What an optimal T2′ certificate looks like

Example 1: the molecule FH₂O₂P (SMILES OP(O)F), in the valence orbitals of 6-31G

The molecule FH₂O₂P (SMILES OP(O)F, with its heavy atoms numbered from the left). Its nuclei are fixed at these points, in Å:
O1 0.329 0.688 −1.187
P −0.54 0.016 0.02
O3 0.203 0.711 1.237
F 0.298 −1.417 0.031
H5 0.024 0.489 −2.07
H6 1.148 0.831 1.085
We keep 26 electrons in 18 localized RHF/6-31G valence orbitals, freeze 16 core electrons and leave out everything beyond the span of the intrinsic atomic orbitals (built on a minimal ANO-RCC basis). Filled in Hartree–Fock: 1 = sp(O1), 2 = p(O1), 3 = σ(O1–P), 4 = σ(O1–H5), 5 = sp(P), 6 = σ(P–O3), 7 = σ(P–F), 8 = sp(O3), 9 = p(O3), 10 = σ(O3–H6), 11 = sp(F), 12 = p(F), 13 = p′(F). Empty: 14 = σ*(O1–P), 15 = σ*(O1–H5), 16 = σ*(P–O3), 17 = σ*(P–F), 18 = σ*(O3–H6).

H is the Hamiltonian in these orbitals, defined by its integrals rounded to doubles, and E₀ is its lowest singlet energy, in this finite basis and not the continuum. Energies are in millihartree, measured from the Hartree–Fock energy, rounded to −590.93760 hartree. Hartree–Fock means the solution that our iterations reach, which need not be the lowest. Bounds are proved, rounding errors included, and other numbers are only computed. The bounds are rounded outwards, and the windows between them come from the printed numbers. A solve can stop short of its optimum, usually by under 0.1 millihartree, so two solves of the same program can differ slightly.

A lower bound L comes from a semidefinite program that writes H − L as a sum of squares, plus terms that vanish at this electron number and spin. The P, Q and G conditions supply the squares O†O in which O is a sum of terms a_p a_q (P), of terms a†_p a†_q (Q), or of terms a†_p a_q and a constant (G). The T2′ condition supplies (C + u)†(C + u) + (C + v)(C + v)†, whose three-body parts cancel. Here C is a sum of cubic terms a†_p a_q a_r, and u and v are sums of single annihilators. We use the doublet part of T2′, in which C has spin ½ and is a sum of terms E_pq a_r, where E_pq = a†_p↑ a_q↑ + a†_p↓ a_q↓. The dual program minimizes the energy over one- and two-electron density matrices that give the vanishing terms a zero mean and no allowed square a negative one. No real state need have these relaxed density matrices. A square's mean is a quadratic form in its coefficients, so each condition says that this form's matrix has no negative eigenvalue. To write it, we normal-order the terms with respect to Hartree–Fock, and count distinct products of spin-orbital operators as orthonormal.

An upper bound comes from a trial state, for which we try two or more choices of orbitals and starting point, suggested by a rough solve with T2′, and keep the most promising. Apart from the bound, we compute the state's second-order perturbation correction, from a random sample of its terms if there are too many to sum. After the rough solve, each solve starts near the trial state's density matrices or from an earlier solution, so a relaxed value that hardly affects the lower bound can stay too close to the trial state's.

A selected-CI trial state of about 1 million determinants in localized orbitals gives E₀ ≤ −120.5, and second-order perturbation theory would lower its energy by 0.02. P, Q and G give E₀ ≥ −142.8, so the window between the bounds is 22.3 wide. Adding T2′ gives E₀ ≥ −121.3, a window of 0.8.

Where the energy is. The pair energy of two occupied orbitals is the mean of the terms of H that move an electron from each into the empty orbitals.
pair (a selection) | in the trial state | relaxed, with P, Q and G | relaxed, with T2′ too
2,3: p(O1), σ(O1–P) | −4.0 | −4.6 | −4.0
3,3: σ(O1–P), σ(O1–P) | −8.6 | −10.1 | −8.6
3,4: σ(O1–P), σ(O1–H5) | −6.3 | −7.2 | −6.4
4,4: σ(O1–H5), σ(O1–H5) | −15.7 | −16.8 | −15.7
5,5: sp(P), sp(P) | −7.9 | −10.1 | −8.0
6,6: σ(P–O3), σ(P–O3) | −8.3 | −9.8 | −8.3
6,9: σ(P–O3), p(O3) | −4.9 | −5.6 | −4.9
6,10: σ(P–O3), σ(O3–H6) | −6.5 | −7.1 | −6.6
7,7: σ(P–F), σ(P–F) | −8.3 | −9.0 | −8.3
7,12: σ(P–F), p(F) | −2.8 | −2.9 | −2.8
9,10: p(O3), σ(O3–H6) | −2.6 | −3.5 | −2.6
10,10: σ(O3–H6), σ(O3–H6) | −15.8 | −17.0 | −15.8

Where the slack is. The certificate isn't unique, since a conserved quantity such as N̂ times an annihilator can be moved between C and u and v. We move all of those out of C, which makes its coefficients traceless. A block's weight is the sum of its squared coefficients, its rank counts its orthogonal squares that weigh over 1 millihartree, and its slack is the mean of its squares in the trial state. The slacks add up to the window, apart from rounding. A spin multiplet of squares counts once in the rank, and in full in the weight. With T2′, the ranks can depend on how many squares our solver starts with, and need not be what the optimum requires. With P, Q and G alone:
block | rank | weight | slack
singlet P | 8 | 440 | 0.61
triplet P | 0 | under 1 | 0.00
singlet Q | 91 | 14000 | 3.26
triplet Q | 71 | 23000 | 3.72
singlet G | 62 | 13000 | 11.47
triplet G | 38 | 6100 | 3.15
With T2′:
block | rank | weight | slack
singlet P | 2 | 38 | 0.01
triplet P | 0 | under 1 | 0.00
singlet Q | 38 | 7900 | 0.03
triplet Q | 24 | 6500 | 0.01
singlet G | 5 | 700 | 0.10
triplet G | 6 | 150 | 0.00
T2′ | 21 | 19000 | 0.61

Dressed annihilators. The Hartree–Fock state is annihilated by a_s if s is empty and by a†_s if s is filled. So call a_s the leading term of s, in u if s is empty and in v if it is filled. Let Z be the Gram matrix of the T2′ squares' coefficients, shared equally between the two spins, and let W be its block on the leading terms. Column s of Z W⁻¹ defines a square τ_s with the coefficient 1 on the leading term of s and 0 on the other leading terms. With no repulsion, W could be f − μ on the empty orbitals and μ − f on the filled ones, for the Fock matrix f and a Fermi level μ. The table compares them. It then gives, in thousandths, the trial state's mean of the leading term's square alone (n_s or 1 − n_s, for one spin), its mean of τ_s, and the mean of τ_s at the relaxed density matrices of P, Q and G, where a negative value is a violation. We start the solver with each W_ss near |f_ss − μ|. We stop it once the bound has settled, so a W_ss that hardly affects the bound can still be well off its optimal value.
orbital | f_ss | W_ss | leading term alone | τ_s | τ_s, relaxed
1 sp(O1) | −764 | 401 | 2.7 | 0.03 | −0.6
2 p(O1) | −574 | 207 | 3.7 | 0.06 | −1.2
3 σ(O1–P) | −1035 | 626 | 8.6 | 0.04 | −1.9
4 σ(O1–H5) | −998 | 616 | 10.4 | 0.03 | −2.2
5 sp(P) | −585 | 298 | 9.6 | 0.10 | −4.1
6 σ(P–O3) | −1087 | 677 | 8.1 | 0.04 | −1.8
7 σ(P–F) | −1070 | 697 | 7.3 | 0.03 | −0.6
8 sp(O3) | −744 | 384 | 2.6 | 0.03 | −0.8
9 p(O3) | −575 | 221 | 4.5 | 0.08 | −1.5
10 σ(O3–H6) | −977 | 597 | 10.8 | 0.03 | −2.2
11 sp(F) | −1208 | 860 | 0.9 | 0.01 | −0.1
12 p(F) | −644 | 301 | 1.9 | 0.02 | 0.1
13 p′(F) | −643 | 295 | 1.6 | 0.02 | 0.1
14 σ*(O1–P) | 273 | 191 | 16.7 | 0.13 | −3.8
15 σ*(O1–H5) | 519 | 386 | 11.1 | 0.05 | −0.7
16 σ*(P–O3) | 401 | 294 | 14.9 | 0.11 | −6.8
17 σ*(P–F) | 232 | 155 | 18.3 | 0.14 | −4.2
18 σ*(O3–H6) | 522 | 392 | 11.6 | 0.06 | −1.2

Off the diagonal:
orbitals (a selection) | f_st | W_st
7,11 (occupied) | −428 | 380
6,10 (occupied) | −254 | 214
1,3 (occupied) | −250 | 230
3,4 (occupied) | −237 | 203
15,16 (empty) | 77 | 60
14,18 (empty) | 72 | 56
16,18 (empty) | 44 | 35
14,15 (empty) | −43 | −36

Double excitations. If the state has the amplitude t on the excitation i↑ j↓ → a↑ b↓, then to first order τ_a needs the term −t E_bj a_i and τ_i the term t E_jb a_a, in order to vanish on it. First-order perturbation theory with the diagonal of f gives t = −(ai|bj)/Δ, where Δ = f_aa + f_bb − f_ii − f_jj. The trial state's counterpart is ⟨a†_a↑ a†_b↓ a_j↓ a_i↑⟩.
i,j → a,b (a selection) | (ai|bj) | Δ | first-order t | trial state | coefficient in τ_a | in τ_i
3,2 → 14,17: σ(O1–P), p(O1) → σ*(O1–P), σ*(P–F) | −31 | 2114 | 0.015 | 0.019 | −0.010 | 0.020
3,3 → 14,14: σ(O1–P), σ(O1–P) → σ*(O1–P), σ*(O1–P) | 70 | 2616 | −0.027 | −0.038 | 0.025 | −0.041
3,3 → 14,16: σ(O1–P), σ(O1–P) → σ*(O1–P), σ*(P–O3) | −60 | 2744 | 0.022 | 0.030 | −0.018 | 0.033
3,3 → 16,16: σ(O1–P), σ(O1–P) → σ*(P–O3), σ*(P–O3) | 65 | 2872 | −0.023 | −0.029 | 0.024 | −0.032
3,4 → 14,15: σ(O1–P), σ(O1–H5) → σ*(O1–P), σ*(O1–H5) | 50 | 2825 | −0.018 | −0.021 | 0.011 | −0.023
4,4 → 15,15: σ(O1–H5), σ(O1–H5) → σ*(O1–H5), σ*(O1–H5) | 180 | 3034 | −0.059 | −0.085 | 0.073 | −0.084
5,5 → 14,14: sp(P), sp(P) → σ*(O1–P), σ*(O1–P) | 68 | 1716 | −0.040 | −0.057 | 0.061 | −0.065
5,5 → 17,17: sp(P), sp(P) → σ*(P–F), σ*(P–F) | 66 | 1634 | −0.040 | −0.057 | 0.064 | −0.067
5,7 → 17,17: sp(P), σ(P–F) → σ*(P–F), σ*(P–F) | −9 | 2119 | 0.004 | 0.017 | −0.016 | 0.010
6,6 → 14,14: σ(P–O3), σ(P–O3) → σ*(O1–P), σ*(O1–P) | 40 | 2720 | −0.015 | −0.018 | 0.013 | −0.020
6,6 → 14,16: σ(P–O3), σ(P–O3) → σ*(O1–P), σ*(P–O3) | 51 | 2848 | −0.018 | −0.024 | 0.015 | −0.027
6,6 → 16,16: σ(P–O3), σ(P–O3) → σ*(P–O3), σ*(P–O3) | 91 | 2976 | −0.031 | −0.041 | 0.027 | −0.045
6,9 → 16,17: σ(P–O3), p(O3) → σ*(P–O3), σ*(P–F) | −36 | 2295 | 0.016 | 0.020 | −0.011 | 0.022
6,10 → 16,18: σ(P–O3), σ(O3–H6) → σ*(P–O3), σ*(O3–H6) | −57 | 2987 | 0.019 | 0.022 | −0.012 | 0.024
7,7 → 16,16: σ(P–F), σ(P–F) → σ*(P–O3), σ*(P–O3) | 45 | 2942 | −0.015 | −0.020 | 0.012 | −0.022
7,7 → 16,17: σ(P–F), σ(P–F) → σ*(P–O3), σ*(P–F) | 57 | 2773 | −0.021 | −0.029 | 0.012 | −0.032
7,7 → 17,17: σ(P–F), σ(P–F) → σ*(P–F), σ*(P–F) | 87 | 2604 | −0.033 | −0.047 | 0.017 | −0.052
9,9 → 17,17: p(O3), p(O3) → σ*(P–F), σ*(P–F) | 28 | 1614 | −0.017 | −0.018 | 0.016 | −0.019
10,10 → 18,18: σ(O3–H6), σ(O3–H6) → σ*(O3–H6), σ*(O3–H6) | 180 | 2998 | −0.060 | −0.086 | 0.071 | −0.086

Other terms. These are the largest coefficients of E_pq a_r in some of the τ_s. Before each we give the integral (sr|pq), to which its product with a†_s contributes.

τ_4, led by σ(O1–H5):
p,q,r | (sr|pq) | coefficient
15,15,15: σ*(O1–H5), σ*(O1–H5), σ*(O1–H5) | 11 | 0.09
4,4,4: σ(O1–H5), σ(O1–H5), σ(O1–H5) | 825 | −0.09
4,15,15: σ(O1–H5), σ*(O1–H5), σ*(O1–H5) | 180 | −0.08
15,15,4: σ*(O1–H5), σ*(O1–H5), σ(O1–H5) | 706 | −0.07
4,15,4: σ(O1–H5), σ*(O1–H5), σ(O1–H5) | 90 | 0.07
1,1,15: sp(O1), sp(O1), σ*(O1–H5) | 168 | −0.06
3,3,15: σ(O1–P), σ(O1–P), σ*(O1–H5) | 144 | −0.06
2,2,15: p(O1), p(O1), σ*(O1–H5) | 162 | −0.06

τ_5, led by sp(P):
p,q,r | (sr|pq) | coefficient
5,5,5: sp(P), sp(P), sp(P) | 552 | −0.17
11,11,17: sp(F), sp(F), σ*(P–F) | 49 | −0.08
4,4,14: σ(O1–H5), σ(O1–H5), σ*(O1–P) | −49 | 0.08
15,15,14: σ*(O1–H5), σ*(O1–H5), σ*(O1–P) | −43 | 0.08
2,2,14: p(O1), p(O1), σ*(O1–P) | −47 | 0.08
3,3,14: σ(O1–P), σ(O1–P), σ*(O1–P) | −62 | 0.07
13,13,17: p′(F), p′(F), σ*(P–F) | 56 | −0.07
5,17,17: sp(P), σ*(P–F), σ*(P–F) | 66 | −0.07

τ_17, led by σ*(P–F):
p,q,r | (sr|pq) | coefficient
7,7,17: σ(P–F), σ(P–F), σ*(P–F) | 452 | 0.18
13,13,17: p′(F), p′(F), σ*(P–F) | 383 | 0.17
12,12,17: p(F), p(F), σ*(P–F) | 382 | 0.17
7,7,16: σ(P–F), σ(P–F), σ*(P–O3) | 110 | 0.14
5,17,5: sp(P), σ*(P–F), sp(P) | 66 | 0.13
13,13,16: p′(F), p′(F), σ*(P–O3) | 92 | 0.11
11,11,17: sp(F), sp(F), σ*(P–F) | 355 | 0.11
4,4,2: σ(O1–H5), σ(O1–H5), p(O1) | −77 | −0.11

How the squares rebuild H. The term a†_s↑ a†_p↓ a_q↓ a_r↑ has the coefficient (sr|pq) in H. The T2′ squares supply it through products of a cubic term with a single operator from u or v, which can carry any of the four indices, and through products of two cubic terms. Up to rounding, the parts in each row add up to the integral.
integral (a selection) | value | single s | single r | single p | single q | two cubic terms | P | Q and G
(2,4|2,15) | 28 | 0 | 0 | −3 | 14 | 3 | 0 | 14
(4,15|4,15) | 180 | 49 | 29 | 49 | 29 | 2 | 1 | 21
(4,15|14,16) | −31 | −10 | −6 | −2 | −3 | −5 | 0 | −5
(6,16|6,16) | 91 | 26 | 8 | 26 | 8 | 7 | 0 | 14
(6,16|14,16) | −35 | −13 | −5 | −4 | −4 | −5 | 0 | −4
(8,10|8,18) | 28 | −1 | 0 | 2 | 12 | 1 | 0 | 15
(11,12|11,12) | 138 | 22 | 1 | 22 | 1 | 4 | 0 | 88
(11,13|11,13) | 139 | 21 | 1 | 21 | 1 | 3 | 0 | 91
(14,16|14,16) | 53 | 6 | 12 | 6 | 12 | 12 | 3 | 2
(16,17|16,17) | 41 | 13 | 4 | 13 | 4 | 5 | 2 | 1

Example 2: glycolic acid with its C3–O5 bond stretched to 3.20 Å, in the valence orbitals of 6-31G

The definitions and methods carry over from above, with every symbol now referring to this example.

Glycolic acid (C₂H₄O₃, SMILES OCC(=O)O, with its heavy atoms numbered from the left), with its C3–O5 bond stretched from 1.33 to 3.20 Å. Its nuclei are fixed at these points, in Å:
O1 0.285 2.233 0
C2 −0.52 1.092 0
C3 0.322 −0.163 0
O4 1.525 −0.139 0
O5 −1.416 −2.85 0
H6 1.21 1.936 0
H7 −1.166 1.083 0.888
H8 −1.166 1.083 −0.888
H9 −0.84 −3.632 0
We keep 30 electrons in 24 localized RHF/6-31G valence orbitals, freeze 10 core electrons and leave out everything beyond the span of the intrinsic atomic orbitals (built on a minimal ANO-RCC basis). Filled in Hartree–Fock: 1 = sp(O1), 2 = pz(O1), 3 = σ(O1–C2), 4 = σ(O1–H6), 5 = σ(C2–C3), 6 = σ(C2–H7), 7 = σ(C2–H8), 8 = σ(C3–O4), 9 = πz(C3–O4), 10 = π(C3–O4), 11 = σ(C3–O5), 12 = sp(O4), 13 = sp(O5), 14 = pz(O5), 15 = σ(O5–H9). Empty: 16 = σ*(O1–C2), 17 = σ*(O1–H6), 18 = σ*(C2–C3), 19 = σ*(C2–H7), 20 = σ*(C2–H8), 21 = πz*(C3–O4), 22 = σ*(C3–O4), 23 = σ*(O4–C3–O5), 24 = σ*(O5–H9).

Energies are in millihartree, measured from the Hartree–Fock energy, rounded to −302.21894 hartree.

A selected-CI trial state of about 1 million determinants in localized orbitals gives E₀ ≤ −389.9, and second-order perturbation theory would lower its energy by 1.4. P, Q and G give E₀ ≥ −478.6, so the window between the bounds is 88.7 wide. Adding T2′ gives E₀ ≥ −395.6, a window of 5.7.

Where the energy is.
pair (a selection) | in the trial state | relaxed, with P, Q and G | relaxed, with T2′ too
3,3: σ(O1–C2), σ(O1–C2) | −16.1 | −19.4 | −16.3
6,6: σ(C2–H7), σ(C2–H7) | −15.1 | −19.8 | −15.2
8,9: σ(C3–O4), πz(C3–O4) | −18.3 | −19.9 | −18.5
9,9: πz(C3–O4), πz(C3–O4) | −19.4 | −20.7 | −19.7
9,10: πz(C3–O4), π(C3–O4) | −18.0 | −23.5 | −18.4
11,11: σ(C3–O5), σ(C3–O5) | −71.4 | −68.8 | −70.0

Where the slack is. With P, Q and G alone:
block | rank | weight | slack
singlet P | 25 | 1100 | 4.50
triplet P | 6 | 1400 | 2.80
singlet Q | 99 | 9500 | 9.88
triplet Q | 61 | 9200 | 6.16
singlet G | 125 | 23000 | 48.94
triplet G | 73 | 9200 | 16.35
With T2′:
block | rank | weight | slack
singlet P | 6 | 370 | 0.05
triplet P | 0 | under 1 | 0.00
singlet Q | 34 | 5800 | 0.28
triplet Q | 13 | 2100 | 0.09
singlet G | 14 | 2500 | 0.71
triplet G | 6 | 720 | 0.02
T2′ | 25 | 24000 | 4.43

Dressed annihilators. Here W is nearly singular, so in forming the τ_s we don't count the leading terms of 11 and 14.
orbital | f_ss | W_ss | leading term alone | τ_s | τ_s, relaxed
1 sp(O1) | −817 | 403 | 3.2 | 0.24 | −0.9
2 pz(O1) | −570 | 135 | 1.7 | 0.22 | 0.1
3 σ(O1–C2) | −1005 | 572 | 13.2 | 0.28 | −5.3
4 σ(O1–H6) | −1033 | 616 | 10.7 | 0.14 | −1.8
5 σ(C2–C3) | −917 | 440 | 15.9 | 0.52 | −14.0
6 σ(C2–H7) | −768 | 390 | 12.4 | 0.28 | −7.1
7 σ(C2–H8) | −768 | 390 | 12.4 | 0.28 | −7.1
8 σ(C3–O4) | −1379 | 864 | 9.4 | 0.18 | −2.2
9 πz(C3–O4) | −654 | 230 | 37.6 | 0.64 | −6.3
10 π(C3–O4) | −653 | 199 | 29.1 | 0.87 | −10.4
11 σ(C3–O5) | −338 | 31 | 311.6 | – | –
12 sp(O4) | −953 | 471 | 2.5 | 0.23 | −1.0
13 sp(O5) | −867 | 333 | 3.1 | 0.22 | −0.8
14 pz(O5) | −428 | 0 | 0.2 | – | –
15 σ(O5–H9) | −885 | 469 | 11.6 | 0.31 | −4.0
16 σ*(O1–C2) | 483 | 430 | 16.4 | 0.33 | −9.0
17 σ*(O1–H6) | 502 | 473 | 13.7 | 0.24 | −5.2
18 σ*(C2–C3) | 440 | 403 | 53.1 | 0.74 | −13.5
19 σ*(C2–H7) | 531 | 505 | 12.4 | 0.21 | −5.0
20 σ*(C2–H8) | 531 | 505 | 12.4 | 0.21 | −5.0
21 πz*(C3–O4) | 107 | 100 | 41.4 | 1.25 | −14.0
22 σ*(C3–O4) | 712 | 637 | 12.1 | 0.23 | −6.5
23 σ*(O4–C3–O5) | 16 | 97 | 300.1 | 2.34 | −40.6
24 σ*(O5–H9) | 586 | 216 | 13.0 | 0.39 | −2.3

Off the diagonal:
orbitals (a selection) | f_st | W_st
13,15 (occupied) | −332 | 296
8,12 (occupied) | −302 | 286
1,4 (occupied) | −244 | 228
3,4 (occupied) | −230 | 196
18,23 (empty) | −191 | −140
16,22 (empty) | 82 | 73
20,21 (empty) | 70 | 60
16,17 (empty) | −64 | −58

Double excitations.
i,j → a,b (a selection) | (ai|bj) | Δ | first-order t | trial state | coefficient in τ_a | in τ_i
3,3 → 16,16: σ(O1–C2), σ(O1–C2) → σ*(O1–C2), σ*(O1–C2) | 182 | 2976 | −0.061 | −0.085 | 0.071 | −0.088
3,4 → 16,17: σ(O1–C2), σ(O1–H6) → σ*(O1–C2), σ*(O1–H6) | 70 | 3023 | −0.023 | −0.026 | 0.022 | −0.028
4,4 → 17,17: σ(O1–H6), σ(O1–H6) → σ*(O1–H6), σ*(O1–H6) | 181 | 3070 | −0.059 | −0.087 | 0.063 | −0.088
5,5 → 18,18: σ(C2–C3), σ(C2–C3) → σ*(C2–C3), σ*(C2–C3) | 138 | 2714 | −0.051 | −0.064 | 0.066 | −0.071
5,5 → 21,21: σ(C2–C3), σ(C2–C3) → πz*(C3–O4), πz*(C3–O4) | 48 | 2048 | −0.023 | −0.026 | 0.040 | −0.033
5,11 → 23,23: σ(C2–C3), σ(C3–O5) → σ*(O4–C3–O5), σ*(O4–C3–O5) | 11 | 1287 | −0.009 | −0.031 | 0.012 | −0.032
7,7 → 20,20: σ(C2–H8), σ(C2–H8) → σ*(C2–H8), σ*(C2–H8) | 157 | 2598 | −0.060 | −0.090 | 0.078 | −0.074
8,8 → 22,22: σ(C3–O4), σ(C3–O4) → σ*(C3–O4), σ*(C3–O4) | 172 | 4182 | −0.041 | −0.050 | 0.043 | −0.057
8,10 → 22,23: σ(C3–O4), π(C3–O4) → σ*(C3–O4), σ*(O4–C3–O5) | 100 | 2760 | −0.036 | −0.026 | 0.033 | −0.049
9,8 → 21,22: πz(C3–O4), σ(C3–O4) → πz*(C3–O4), σ*(C3–O4) | 122 | 2852 | −0.043 | −0.046 | 0.041 | −0.055
9,9 → 21,21: πz(C3–O4), πz(C3–O4) → πz*(C3–O4), πz*(C3–O4) | 148 | 1522 | −0.097 | −0.125 | 0.097 | −0.141
10,10 → 23,23: π(C3–O4), π(C3–O4) → σ*(O4–C3–O5), σ*(O4–C3–O5) | 112 | 1338 | −0.084 | −0.042 | 0.074 | −0.094
10,11 → 18,23: π(C3–O4), σ(C3–O5) → σ*(C2–C3), σ*(O4–C3–O5) | 14 | 1447 | −0.010 | −0.028 | 0.029 | 0.016
10,11 → 23,23: π(C3–O4), σ(C3–O5) → σ*(O4–C3–O5), σ*(O4–C3–O5) | 6 | 1023 | −0.006 | −0.069 | 0.059 | 0.057
11,11 → 16,23: σ(C3–O5), σ(C3–O5) → σ*(O1–C2), σ*(O4–C3–O5) | −6 | 1175 | 0.005 | 0.025 | −0.025 | –
11,11 → 18,18: σ(C3–O5), σ(C3–O5) → σ*(C2–C3), σ*(C2–C3) | 32 | 1556 | −0.021 | −0.049 | 0.058 | –
11,11 → 18,23: σ(C3–O5), σ(C3–O5) → σ*(C2–C3), σ*(O4–C3–O5) | 44 | 1132 | −0.039 | −0.121 | 0.119 | –
11,11 → 23,23: σ(C3–O5), σ(C3–O5) → σ*(O4–C3–O5), σ*(O4–C3–O5) | 173 | 708 | −0.244 | −0.335 | 0.354 | –
13,15 → 24,24: sp(O5), σ(O5–H9) → σ*(O5–H9), σ*(O5–H9) | −18 | 2924 | 0.006 | 0.026 | −0.064 | 0.032
15,15 → 24,24: σ(O5–H9), σ(O5–H9) → σ*(O5–H9), σ*(O5–H9) | 185 | 2942 | −0.063 | −0.094 | 0.069 | −0.086

Other terms.

τ_9, led by πz(C3–O4):
p,q,r | (sr|pq) | coefficient
12,12,21: sp(O4), sp(O4), πz*(C3–O4) | −203 | 0.16
9,21,21: πz(C3–O4), πz*(C3–O4), πz*(C3–O4) | 148 | −0.14
10,10,21: π(C3–O4), π(C3–O4), πz*(C3–O4) | −121 | 0.13
9,9,21: πz(C3–O4), πz(C3–O4), πz*(C3–O4) | −116 | 0.13
5,5,21: σ(C2–C3), σ(C2–C3), πz*(C3–O4) | 102 | −0.11
9,21,9: πz(C3–O4), πz*(C3–O4), πz(C3–O4) | −116 | 0.10
10,23,21: π(C3–O4), σ*(O4–C3–O5), πz*(C3–O4) | 101 | −0.10
10,10,9: π(C3–O4), π(C3–O4), πz(C3–O4) | 573 | −0.10

τ_10, led by π(C3–O4):
p,q,r | (sr|pq) | coefficient
9,21,10: πz(C3–O4), πz*(C3–O4), π(C3–O4) | −121 | 0.16
12,12,23: sp(O4), sp(O4), σ*(O4–C3–O5) | −194 | 0.14
10,23,10: π(C3–O4), σ*(O4–C3–O5), π(C3–O4) | −144 | 0.13
8,8,10: σ(C3–O4), σ(C3–O4), π(C3–O4) | 645 | −0.12
9,9,10: πz(C3–O4), πz(C3–O4), π(C3–O4) | 573 | −0.11
22,22,10: σ*(C3–O4), σ*(C3–O4), π(C3–O4) | 575 | −0.11
10,23,23: π(C3–O4), σ*(O4–C3–O5), σ*(O4–C3–O5) | 112 | −0.09
9,21,23: πz(C3–O4), πz*(C3–O4), σ*(O4–C3–O5) | 101 | −0.09

τ_16, led by σ*(O1–C2):
p,q,r | (sr|pq) | coefficient
3,3,16: σ(O1–C2), σ(O1–C2), σ*(O1–C2) | 689 | 0.14
2,2,16: pz(O1), pz(O1), σ*(O1–C2) | 559 | 0.13
15,15,11: σ(O5–H9), σ(O5–H9), σ(C3–O5) | −20 | −0.12
2,2,3: pz(O1), pz(O1), σ(O1–C2) | 172 | 0.12
24,24,11: σ*(O5–H9), σ*(O5–H9), σ(C3–O5) | −18 | −0.12
4,4,3: σ(O1–H6), σ(O1–H6), σ(O1–C2) | 149 | 0.11
1,1,16: sp(O1), sp(O1), σ*(O1–C2) | 539 | 0.11
13,13,11: sp(O5), sp(O5), σ(C3–O5) | −23 | −0.11

τ_23, led by σ*(O4–C3–O5):
p,q,r | (sr|pq) | coefficient
15,15,11: σ(O5–H9), σ(O5–H9), σ(C3–O5) | 193 | 1.38
24,24,11: σ*(O5–H9), σ*(O5–H9), σ(C3–O5) | 162 | 1.34
13,13,11: sp(O5), sp(O5), σ(C3–O5) | 226 | 1.20
14,14,11: pz(O5), pz(O5), σ(C3–O5) | 213 | 0.87
13,13,23: sp(O5), sp(O5), σ*(O4–C3–O5) | 333 | 0.76
15,15,23: σ(O5–H9), σ(O5–H9), σ*(O4–C3–O5) | 297 | 0.75
24,24,23: σ*(O5–H9), σ*(O5–H9), σ*(O4–C3–O5) | 270 | 0.71
14,14,23: pz(O5), pz(O5), σ*(O4–C3–O5) | 320 | 0.64

How the squares rebuild H.
integral (a selection) | value | single s | single r | single p | single q | two cubic terms | P | Q and G
(1,2|1,2) | 96 | 0 | 0 | 0 | 0 | 2 | 0 | 94
(3,16|3,16) | 182 | 45 | 31 | 45 | 31 | −6 | 3 | 33
(5,21|18,21) | −34 | −17 | −7 | −1 | −4 | −2 | 0 | −2
(8,10|22,23) | 35 | 1 | 7 | 19 | 6 | 0 | 0 | 2
(9,12|21,12) | −56 | 1 | −16 | −5 | −14 | 1 | 0 | −22
(10,11|23,11) | 61 | 4 | 3 | 12 | 4 | 13 | 0 | 25
(11,23|18,23) | 40 | 3 | 5 | 5 | 4 | 11 | 0 | 13
(13,14|13,14) | 124 | 21 | 0 | 21 | 0 | 1 | 0 | 81
(15,24|15,24) | 185 | 37 | 22 | 37 | 22 | 0 | 5 | 64
(21,22|21,22) | 41 | 2 | 15 | 2 | 15 | 1 | 3 | 1
(22,23|22,23) | 33 | 14 | 1 | 14 | 1 | 0 | 1 | 2